# A lower bound from separate bonds, with squares for the couplings between them: one C–C σ bond and one C–O π bond of cyclobutanone

Cyclobutanone (C₄H₆O, SMILES O=C1CCC1, with its heavy atoms numbered from the left). Bond lengths in Å: O–C2 1.20; C2–C5 1.51. We keep 4 electrons in 4 atom-centred combinations of RHF/6-31G orbitals, and freeze the other 34. They are 1 = sp(C2→C5), 2 = sp(C5→C2), 3 = p(O), 4 = p(C2). Only the Coulomb integrals (pp|qq) and the larger exchange integrals (pq|pq) are kept, and the mean field of the others is included in h.

H = Σ h_pq E_pq + ½ Σ (pq|rs) (E_pq E_rs − δ_qr E_ps), where E_pq = a†_p↑ a_q↑ + a†_p↓ a_q↓. It is defined by these rounded integrals, in units of 10 millihartree, with h_pq = h_qp and (pq|rs) = (qp|rs) = (rs|pq). Any others are zero.
h11 = −185, h22 = −151, h33 = −166, h44 = −167, h12 = −44, h34 = −19
(11|11) = 83, (11|22) = 49, (11|33) = 36, (11|44) = 63, (22|22) = 76, (22|33) = 24, (22|44) = 37, (33|33) = 81, (33|44) = 37, (44|44) = 64
(14|14) = 7

Proved bounds are rounded outwards, the gaps between them come from the printed numbers, and a number after “at most” is rounded up. Means, estimates and other approximate numbers below are rounded one at a time, so a list of them can miss its exact total in the last digit, and one that shows as zero may just be small. The bounds and gains that are used to compare choices come from unrounded coefficients, so a proof with rounded ones can differ from them. Choices that are combined are tuned again together, so their gains do not simply add.

The aim is to bound the lowest energy E of 4 electrons from below, while solving nothing larger than two orbitals. Write E12 for E_pq with p = 1 and q = 2, n1 = E11, T12 = E12 + E21, d1 = n1 (n1 − 1)/2 for double occupation, and |X|² = X†X.

An exchange integral K = (pq|pq) contributes −½ K n_p n_q − 2K S_p·S_q + K P_pq to H, where S_p is the spin in orbital p and P_pq = (E_pq² + E_qp²)/2 moves a pair. Between fragments, count its first term as part of the Coulomb repulsion.

## Choosing the fragments

Keep together pairs of orbitals that form bonds in the Hartree–Fock state, and give each fragment the number of electrons that it has there, rounded:
A: orbitals 1 and 2, joined by h12 = −44, with two electrons
B: orbitals 3 and 4, joined by h34 = −19, with two electrons
Solving each bond in the mean field of the rest gives occupations near m = (1, 1, 1.3, 0.7). The potential that these put on each orbital from the other fragments is (88.45, 57.1, 60, 96.5). Measure each fragment's excess of electrons Q, and each bond's dipole D, from them:
QA = n1 + n2 − 2, QB = n3 + n4 − 2
DA = (n1 − n2)/2, DB = (n3 − n4)/2 − 0.3

Then, with the mean field's double counting as the constant,
H = −145.55 + HA + HB + W − 14 S1·S4 + 7 P14
HA = −96.55 n1 − 93.9 n2 + 83 d1 + 76 d2 + 49 n1 n2 − 44 T12
HB = −106 n3 − 70.5 n4 + 81 d3 + 64 d4 + 37 n3 n4 − 19 T34
W = 39.125 QA QB − 18.25 QA DB + 17.25 QB DA − 10.5 DA DB

## A trial state

Each bond's lowest singlet comes from a 3 × 3 matrix. With the electrons created in the order of their orbitals, up before down, the fragments' states are close to
φA = 42|20⟩ + 50|↑↓⟩ − 50|↓↑⟩ + 43|02⟩, with ⟨HA⟩ ≈ −215.51 and ⟨DA²⟩ ≈ 0.42
φB = 50|20⟩ + 48|↑↓⟩ − 48|↓↑⟩ + 20|02⟩, with ⟨HB⟩ ≈ −167.35 and ⟨DB²⟩ ≈ 0.31
From the unrounded means, their product Φ has an energy of about −528.41. Mixing in a little of what the couplings do to it, in amounts that are tuned numerically with the whole of H, gives
ψ = (1 + 0.06 DA DB) Φ
and summing exactly over its determinants shows that E ≤ −528.50.

## A first bound

Each P_pq − 2 S_p·S_q is at least −1, as its two parts act on different occupations, so the exchange contributes at least −7. W has only cross terms, and since 2xy ≥ −x² − y², it becomes a sum of squares once enough of each Q² and D² is added. What is added is subtracted from that fragment's Hamiltonian. The amounts are tuned numerically. A Q² costs nothing so long as the fragment still prefers its own number of electrons, but a D² costs its mean value, so the tuning keeps those small.

Completing squares exactly, with the last Q eliminated, confirms that
W + 49.1 QA² + 32.4 QB² + 8.1 DA² + 10 DB² ≥ 0.
Subtract from each fragment's Hamiltonian all the terms that were added for it to complete squares, and also μQ, with μ = −11, which changes nothing as the Q add up to zero. Its lowest levels with each number of electrons, rounded down, are then these.

| fragment | 0 | 1 | 2 | 3 | 4 |
| --- | --- | --- | --- | --- | --- |
| A | −218.40 | −201.37 | −218.97 | −192.36 | −200.30 |
| B | −152.50 | −159.11 | −170.62 | −163.06 | −168.50 |

Adding the lowest of each gives E ≥ −145.55 − 7 − 218.97 − 170.62 = −542.14.

The lower bound is at most 13.64 below the upper bound. Evaluating each nonnegative part in ψ shows where that slack lies.

| part | slack |
| --- | --- |
| the bound on the exchange | 7.00 |
| the quadratic form | 6.32 |
| fragment A, above its lowest level | 0.11 |
| fragment B, above its lowest level | 0.21 |

## What to improve

The couplings lower the energy from Φ to ψ by only about 0.09, as they act at second order, while this bound pays for them at first order. The cure is to use squares whose large part gives zero on Φ.

With the best coefficients, better squares would gain this much (computed, not proved).

| better squares for | gain |
| --- | --- |
| the exchange | 5.41 |
| the dipoles | 6.18 |

Treat the exchange and the dipoles. Together they could gain about 12.60.

Besides rounding, two things can make a proof fall short: its tuning leaves safety margins, and it doesn't split a coupling between two fragments if either unrounded part would be under a fifth of it.

## Squares for the exchange

The spin S_p of one orbital in a bond turns the bond's singlet into its triplet. So does the anti-Hermitian spin current S_pq − S_qp, where S_pq = ½ a_p† σ a_q with σ the Pauli matrices. A combination Y of the two annihilates the singlet if, apart from its sign, the current's coefficient is the covalent amplitude divided by the sum of the ionic ones. Rounding that gives
Y1 = S1 − 0.59(S12 − S21)
Y4 = S4 + 0.69(S34 − S43)

For a spin S_r in another fragment, summing over components, |α Y_p + ½ τ S_r|²/α = τ S_p·S_r + α |Y_p|² + (τ²/4α) S_r², and α can grow until an excited level of p's fragment comes down to its ground state. With tuned values, and rounding up,
−11 S1·S4 + 61|Y1|² + 0.5 S4² ≥ 0
−3 S1·S4 + 15|Y4|² + 0.15 S1² ≥ 0

Removing a pair from orbital p, with b_p = a_p↓ a_p↑, either starts from Q > 0 in its fragment or ends at Q < −1. With brackets for the projectors on these, and e_p = 1 − n_p + d_p for an empty orbital, the squares |α b_p [Q > 0] + τ b_q|²/α + |α′ b_p† [Q < −1] + τ b_q†|²/α′ give, after rounding up,
7 P14 + 68 d1 [QA > 0] + 0.73 d4 + 90 e1 [QA < −1] + 0.55 e4 ≥ 0

## Squares for the dispersion

Give half of each product of two dipoles to each of its bonds. The terms of W with a dipole are then Σ D V, where the fields are
VA = 17.25 QB − 5.25 DB
VB = −18.25 QA − 5.25 DA
D doesn't vanish on a bond's state φ, but the anti-Hermitian current E_pq − E_qp excites φ in nearly the same way. So R = D + y (E_pq − E_qp) nearly annihilates it, when y minimizes the length of Rφ:
RA = DA − 0.42(E12 − E21), with ⟨|RA|²⟩ ≈ 0.000 in φA
RB = DB − 0.33(E34 − E43), with ⟨|RB|²⟩ ≈ 0.011 in φB
The current drops out of the cross term of the square w |R + V/2w|² = w |R|² + D V + V²/4w, because it commutes with V. That replaces D V by −V²/4w, a polarization energy, and subtracts w |R|² from the bond's Hamiltonian. So w can grow until that brings one of the bond's other levels down to φ. Tuning all the coefficients together gives w = 37.7 for A and w = 19.8 for B. What is left of W is its terms with two Q, which we call W′.

## The improved bound

Completing squares exactly, with the last Q eliminated, confirms that
W′ − VA²/150.8 − VB²/79.2 + 23.5 QA² + 33.6 QB² + 0.6 DA² + 0.3 DB² ≥ 0.
Subtract from each fragment's Hamiltonian all the terms that were added for it to complete squares, and also μQ, with μ = −15, which changes nothing as the Q add up to zero. Its lowest levels with each number of electrons, rounded down, are then these.

| fragment | 0 | 1 | 2 | 3 | 4 |
| --- | --- | --- | --- | --- | --- |
| A | −214.00 | −213.10 | −215.84 | −214.73 | −157.90 |
| B | −166.76 | −165.06 | −168.14 | −167.24 | −166.94 |

Adding the lowest of each gives E ≥ −145.55 − 215.84 − 168.14 = −529.53.

The lower bound is at most 1.03 below the upper bound. Evaluating each nonnegative part in ψ shows where that slack lies.

| part | slack |
| --- | --- |
| the squares for S1·S4 | 0.30 |
| the squares for P14 | 0.22 |
| the square with RA | 0.01 |
| the square with RB | 0.30 |
| the quadratic form | 0.14 |
| fragment A, above its lowest level | 0.03 |
| fragment B, above its lowest level | 0.03 |

## Result

So −529.53 ≤ E ≤ −528.50 is proved for this Hamiltonian. The window is 1.03 wide (about 10 millihartree). Diagonalizing in floating point gives E ≈ −528.65, which isn't part of the proof.

# The same method for one C–C σ bond and one C–O π bond of cyclobutanone with its C2–C5 bond stretched to 1.70 Å

Cyclobutanone (C₄H₆O, SMILES O=C1CCC1, with its heavy atoms numbered from the left), with its C2–C5 bond stretched from 1.51 to 1.70 Å. Bond lengths in Å: O–C2 1.19. We keep 4 electrons in 4 atom-centred combinations of RHF/6-31G orbitals, and freeze the other 34. They are 1 = sp(C2→C5), 2 = sp(C5→C2), 3 = p(O), 4 = p(C2). Only the Coulomb integrals (pp|qq) and the larger exchange integrals (pq|pq) are kept, and the mean field of the others is included in h.

H = Σ h_pq E_pq + ½ Σ (pq|rs) (E_pq E_rs − δ_qr E_ps), where E_pq = a†_p↑ a_q↑ + a†_p↓ a_q↓. It is defined by these rounded integrals, in units of 10 millihartree, with h_pq = h_qp and (pq|rs) = (qp|rs) = (rs|pq). Any others are zero.
h11 = −179, h22 = −142, h33 = −167, h44 = −164, h12 = −32, h34 = −19
(11|11) = 78, (11|22) = 43, (11|33) = 36, (11|44) = 61, (22|22) = 71, (22|33) = 23, (22|44) = 34, (33|33) = 82, (33|44) = 37, (44|44) = 64
(14|14) = 7

The aim is to bound the lowest energy E of 4 electrons from below, while solving nothing larger than two orbitals.

## Choosing the fragments

Keep together pairs of orbitals that form bonds in the Hartree–Fock state, and give each fragment the number of electrons that it has there, rounded:
A: orbitals 1 and 2, joined by h12 = −32, with two electrons
B: orbitals 3 and 4, joined by h34 = −19, with two electrons
Solving each bond in the mean field of the rest gives occupations near m = (1, 1, 1.3, 0.7). The potential that these put on each orbital from the other fragments is (87.05, 53.7, 59, 91.5). Measure each fragment's excess of electrons Q, and each bond's dipole D, from them:
QA = n1 + n2 − 2, QB = n3 + n4 − 2
DA = (n1 − n2)/2, DB = (n3 − n4)/2 − 0.3

Then, with the mean field's double counting as the constant,
H = −140.75 + HA + HB + W − 14 S1·S4 + 7 P14
HA = −91.95 n1 − 88.3 n2 + 78 d1 + 71 d2 + 43 n1 n2 − 32 T12
HB = −108 n3 − 72.5 n4 + 82 d3 + 64 d4 + 37 n3 n4 − 19 T34
W = 37.625 QA QB − 16.25 QA DB + 18.25 QB DA − 10.5 DA DB

## A trial state

Each bond's lowest singlet comes from a 3 × 3 matrix. With the electrons created in the order of their orbitals, up before down, the fragments' states are close to
φA = 39|20⟩ + 50|↑↓⟩ − 50|↓↑⟩ + 39|02⟩, with ⟨HA⟩ ≈ −187.41 and ⟨DA²⟩ ≈ 0.38
φB = 50|20⟩ + 49|↑↓⟩ − 49|↓↑⟩ + 21|02⟩, with ⟨HB⟩ ≈ −171.02 and ⟨DB²⟩ ≈ 0.31
From the unrounded means, their product Φ has an energy of about −499.18. Mixing in a little of what the couplings do to it, in amounts that are tuned numerically with the whole of H, gives
ψ = (1 + 0.07 DA DB) Φ
and summing exactly over its determinants shows that E ≤ −499.27.

## A first bound

Each P_pq − 2 S_p·S_q is at least −1, as its two parts act on different occupations, so the exchange contributes at least −7.

Completing squares exactly, with the last Q eliminated, confirms that
W + 40.8 QA² + 32.8 QB² + 9 DA² + 9.9 DB² ≥ 0.
Subtract from each fragment's Hamiltonian all the terms that were added for it to complete squares, and also μQ, with μ = −13, which changes nothing as the Q add up to zero. Its lowest levels with each number of electrons, rounded down, are then these.

| fragment | 0 | 1 | 2 | 3 | 4 |
| --- | --- | --- | --- | --- | --- |
| A | −189.20 | −178.23 | −190.99 | −171.97 | −176.70 |
| B | −158.10 | −163.49 | −174.24 | −166.78 | −173.10 |

Adding the lowest of each gives E ≥ −140.75 − 7 − 190.99 − 174.24 = −512.98.

The lower bound is at most 13.71 below the upper bound.

| part | slack |
| --- | --- |
| the bound on the exchange | 7.00 |
| the quadratic form | 6.31 |
| fragment A, above its lowest level | 0.22 |
| fragment B, above its lowest level | 0.18 |

## What to improve

The couplings lower the energy from Φ to ψ by only about 0.09, as they act at second order, while this bound pays for them at first order.

With the best coefficients, better squares would gain this much (computed, not proved).

| better squares for | gain |
| --- | --- |
| the exchange | 5.03 |
| the dipoles | 6.25 |

Treat the exchange and the dipoles. Together they could gain about 12.43.

## Squares for the exchange

The spin S_p of one orbital in a bond turns the bond's singlet into its triplet. So does the anti-Hermitian spin current S_pq − S_qp, where S_pq = ½ a_p† σ a_q with σ the Pauli matrices. A combination Y of the two annihilates the singlet if, apart from its sign, the current's coefficient is the covalent amplitude divided by the sum of the ionic ones. Rounding that gives
Y1 = S1 − 0.64(S12 − S21)
Y4 = S4 + 0.69(S34 − S43)

With tuned values, and rounding up,
−9 S1·S4 + 37|Y1|² + 0.55 S4² ≥ 0
−5 S1·S4 + 16|Y4|² + 0.4 S1² ≥ 0

Removing a pair from orbital p, with b_p = a_p↓ a_p↑, either starts from Q > 0 in its fragment or ends at Q < −1. With brackets for the projectors on these, and e_p = 1 − n_p + d_p for an empty orbital, the squares |α b_p [Q > 0] + τ b_q|²/α + |α′ b_p† [Q < −1] + τ b_q†|²/α′ give
7 P14 + 51 d1 [QA > 0] + 0.97 d4 + 71 e1 [QA < −1] + 0.7 e4 ≥ 0

## Squares for the dispersion

The terms of W with a dipole are then Σ D V, where the fields are
VA = 18.25 QB − 5.25 DB
VB = −16.25 QA − 5.25 DA
D doesn't vanish on a bond's state φ, but the anti-Hermitian current E_pq − E_qp excites φ in nearly the same way. So R = D + y (E_pq − E_qp) nearly annihilates it, when y minimizes the length of Rφ:
RA = DA − 0.39(E12 − E21), with ⟨|RA|²⟩ ≈ 0.000 in φA
RB = DB − 0.33(E34 − E43), with ⟨|RB|²⟩ ≈ 0.011 in φB
Tuning all the coefficients together gives w = 30.9 for A and w = 19.5 for B.

## The improved bound

Completing squares exactly, with the last Q eliminated, confirms that
W′ − VA²/123.6 − VB²/78 + 20.4 QA² + 33.6 QB² + 0.6 DA² + 0.4 DB² ≥ 0.
Subtract from each fragment's Hamiltonian all the terms that were added for it to complete squares, and also μQ, with μ = −17, which changes nothing as the Q add up to zero. Its lowest levels with each number of electrons, rounded down, are then these.

| fragment | 0 | 1 | 2 | 3 | 4 |
| --- | --- | --- | --- | --- | --- |
| A | −186.60 | −181.50 | −187.85 | −186.79 | −138.10 |
| B | −170.90 | −169.33 | −171.93 | −171.17 | −170.17 |

Adding the lowest of each gives E ≥ −140.75 − 187.85 − 171.93 = −500.53.

The lower bound is at most 1.26 below the upper bound.

| part | slack |
| --- | --- |
| the squares for S1·S4 | 0.44 |
| the squares for P14 | 0.28 |
| the square with RA | 0.01 |
| the square with RB | 0.28 |
| the quadratic form | 0.15 |
| fragment A, above its lowest level | 0.05 |
| fragment B, above its lowest level | 0.05 |

## Result

So −500.53 ≤ E ≤ −499.27 is proved for this Hamiltonian. The window is 1.26 wide (about 13 millihartree). Diagonalizing in floating point gives E ≈ −499.47, which isn't part of the proof.

# The same method for one C–C σ bond and one C–O π bond of cyclobutanone with its C2–C5 bond stretched to 2.30 Å

Cyclobutanone (C₄H₆O, SMILES O=C1CCC1, with its heavy atoms numbered from the left), with its C2–C5 bond stretched from 1.51 to 2.30 Å. Bond lengths in Å: O–C2 1.17. We keep 4 electrons in 4 atom-centred combinations of RHF/6-31G orbitals, and freeze the other 34. They are 1 = sp(C2→C5), 2 = p(C5→C2), 3 = p(O), 4 = p(C2). Only the Coulomb integrals (pp|qq) and the larger exchange integrals (pq|pq) are kept, and the mean field of the others is included in h.

H = Σ h_pq E_pq + ½ Σ (pq|rs) (E_pq E_rs − δ_qr E_ps), where E_pq = a†_p↑ a_q↑ + a†_p↓ a_q↓. It is defined by these rounded integrals, in units of 10 millihartree, with h_pq = h_qp and (pq|rs) = (qp|rs) = (rs|pq). Any others are zero.
h11 = −156, h22 = −114, h33 = −171, h44 = −151, h12 = −13, h34 = −19
(11|11) = 64, (11|22) = 30, (11|33) = 37, (11|44) = 56, (22|22) = 56, (22|33) = 21, (22|44) = 26, (33|33) = 83, (33|44) = 37, (44|44) = 64
(14|14) = 5

The aim is to bound the lowest energy E of 4 electrons from below, while solving nothing larger than two orbitals.

## Choosing the fragments

Keep together pairs of orbitals that form bonds in the Hartree–Fock state, and give each fragment the number of electrons that it has there, rounded:
A: orbitals 1 and 2, joined by h12 = −13, with two electrons
B: orbitals 3 and 4, joined by h34 = −19, with two electrons
Solving each bond in the mean field of the rest gives occupations near m = (1, 1, 1.3, 0.7). The potential that these put on each orbital from the other fragments is (85.55, 45.5, 58, 79.5). Measure each fragment's excess of electrons Q, and each bond's dipole D, from them:
QA = n1 + n2 − 2, QB = n3 + n4 − 2
DA = (n1 − n2)/2, DB = (n3 − n4)/2 − 0.3

Then, with the mean field's double counting as the constant,
H = −131.05 + HA + HB + W − 10 S1·S4 + 5 P14
HA = −70.45 n1 − 68.5 n2 + 64 d1 + 56 d2 + 30 n1 n2 − 13 T12
HB = −113 n3 − 71.5 n4 + 83 d3 + 64 d4 + 37 n3 n4 − 19 T34
W = 34.375 QA QB − 10.75 QA DB + 21.75 QB DA − 11.5 DA DB

## A trial state

Each bond's lowest singlet comes from a 3 × 3 matrix. With the electrons created in the order of their orbitals, up before down, the fragments' states are close to
φA = 28|20⟩ + 50|↑↓⟩ − 50|↓↑⟩ + 30|02⟩, with ⟨HA⟩ ≈ −123.99 and ⟨DA²⟩ ≈ 0.25
φB = 50|20⟩ + 44|↑↓⟩ − 44|↓↑⟩ + 17|02⟩, with ⟨HB⟩ ≈ −176.47 and ⟨DB²⟩ ≈ 0.31
From the unrounded means, their product Φ has an energy of about −431.51. Mixing in a little of what the couplings do to it, in amounts that are tuned numerically with the whole of H, gives
ψ = (1 + 0.09 DA DB) Φ
and summing exactly over its determinants shows that E ≤ −431.60.

## A first bound

Each P_pq − 2 S_p·S_q is at least −1, as its two parts act on different occupations, so the exchange contributes at least −5.

Completing squares exactly, with the last Q eliminated, confirms that
W + 24.9 QA² + 32.6 QB² + 13.4 DA² + 9.7 DB² ≥ 0.
Subtract from each fragment's Hamiltonian all the terms that were added for it to complete squares, and also μQ, with μ = −14, which changes nothing as the Q add up to zero. Its lowest levels with each number of electrons, rounded down, are then these.

| fragment | 0 | 1 | 2 | 3 | 4 |
| --- | --- | --- | --- | --- | --- |
| A | −127.60 | −124.77 | −127.99 | −116.03 | −109.50 |
| B | −159.28 | −168.22 | −179.61 | −171.90 | −177.28 |

Adding the lowest of each gives E ≥ −131.05 − 5 − 127.99 − 179.61 = −443.65.

The lower bound is at most 12.05 below the upper bound.

| part | slack |
| --- | --- |
| the bound on the exchange | 5.00 |
| the quadratic form | 6.23 |
| fragment A, above its lowest level | 0.65 |
| fragment B, above its lowest level | 0.16 |
| rounding of the total and of the rows above | 0.01 |

## What to improve

The couplings lower the energy from Φ to ψ by only about 0.09, as they act at second order, while this bound pays for them at first order.

With the best coefficients, better squares would gain this much (computed, not proved).

| better squares for | gain |
| --- | --- |
| the exchange | 3.17 |
| the dipoles | 6.31 |

Treat the exchange and the dipoles. Together they could gain about 10.51.

## Squares for the exchange

The spin S_p of one orbital in a bond turns the bond's singlet into its triplet. So does the anti-Hermitian spin current S_pq − S_qp, where S_pq = ½ a_p† σ a_q with σ the Pauli matrices. A combination Y of the two annihilates the singlet if, apart from its sign, the current's coefficient is the covalent amplitude divided by the sum of the ionic ones. Rounding that gives
Y1 = S1 − 0.86(S12 − S21)
Y4 = S4 + 0.66(S34 − S43)

With tuned values, and rounding up,
−2 S1·S4 + 4.7|Y1|² + 0.22 S4² ≥ 0
−8 S1·S4 + 21|Y4|² + 0.77 S1² ≥ 0

Removing a pair from orbital p, with b_p = a_p↓ a_p↑, either starts from Q > 0 in its fragment or ends at Q < −1. With brackets for the projectors on these, and e_p = 1 − n_p + d_p for an empty orbital, the squares |α b_p [Q > 0] + τ b_q|²/α + |α′ b_p† [Q < −1] + τ b_q†|²/α′ give
5 P14 + 22 d4 [QB > 0] + 1.14 d1 + 56 e4 [QB < −1] + 0.45 e1 ≥ 0

## Squares for the dispersion

The terms of W with a dipole are then Σ D V, where the fields are
VA = 21.75 QB − 5.75 DB
VB = −10.75 QA − 5.75 DA
D doesn't vanish on a bond's state φ, but the anti-Hermitian current E_pq − E_qp excites φ in nearly the same way. So R = D + y (E_pq − E_qp) nearly annihilates it, when y minimizes the length of Rφ:
RA = DA − 0.29(E12 − E21), with ⟨|RA|²⟩ ≈ 0.000 in φA
RB = DB − 0.33(E34 − E43), with ⟨|RB|²⟩ ≈ 0.014 in φB
Tuning all the coefficients together gives w = 26.1 for A and w = 17.7 for B.

## The improved bound

Completing squares exactly, with the last Q eliminated, confirms that
W′ − VA²/104.4 − VB²/70.8 + 24 QA² + 22.6 QB² + 0.8 DA² + 0.8 DB² ≥ 0.
Subtract from each fragment's Hamiltonian all the terms that were added for it to complete squares, and also μQ, with μ = −13, which changes nothing as the Q add up to zero. Its lowest levels with each number of electrons, rounded down, are then these.

| fragment | 0 | 1 | 2 | 3 | 4 |
| --- | --- | --- | --- | --- | --- |
| A | −122.45 | −123.97 | −124.90 | −118.68 | −109.04 |
| B | −174.07 | −158.64 | −177.11 | −176.73 | −162.07 |

Adding the lowest of each gives E ≥ −131.05 − 124.9 − 177.11 = −433.06.

The lower bound is at most 1.46 below the upper bound.

| part | slack |
| --- | --- |
| the squares for S1·S4 | 0.53 |
| the squares for P14 | 0.20 |
| the square with RA | 0.05 |
| the square with RB | 0.30 |
| the quadratic form | 0.23 |
| fragment A, above its lowest level | 0.08 |
| fragment B, above its lowest level | 0.06 |
| rounding of the total and of the rows above | 0.01 |

## Result

So −433.06 ≤ E ≤ −431.60 is proved for this Hamiltonian. The window is 1.46 wide (about 15 millihartree). Diagonalizing in floating point gives E ≈ −431.80, which isn't part of the proof.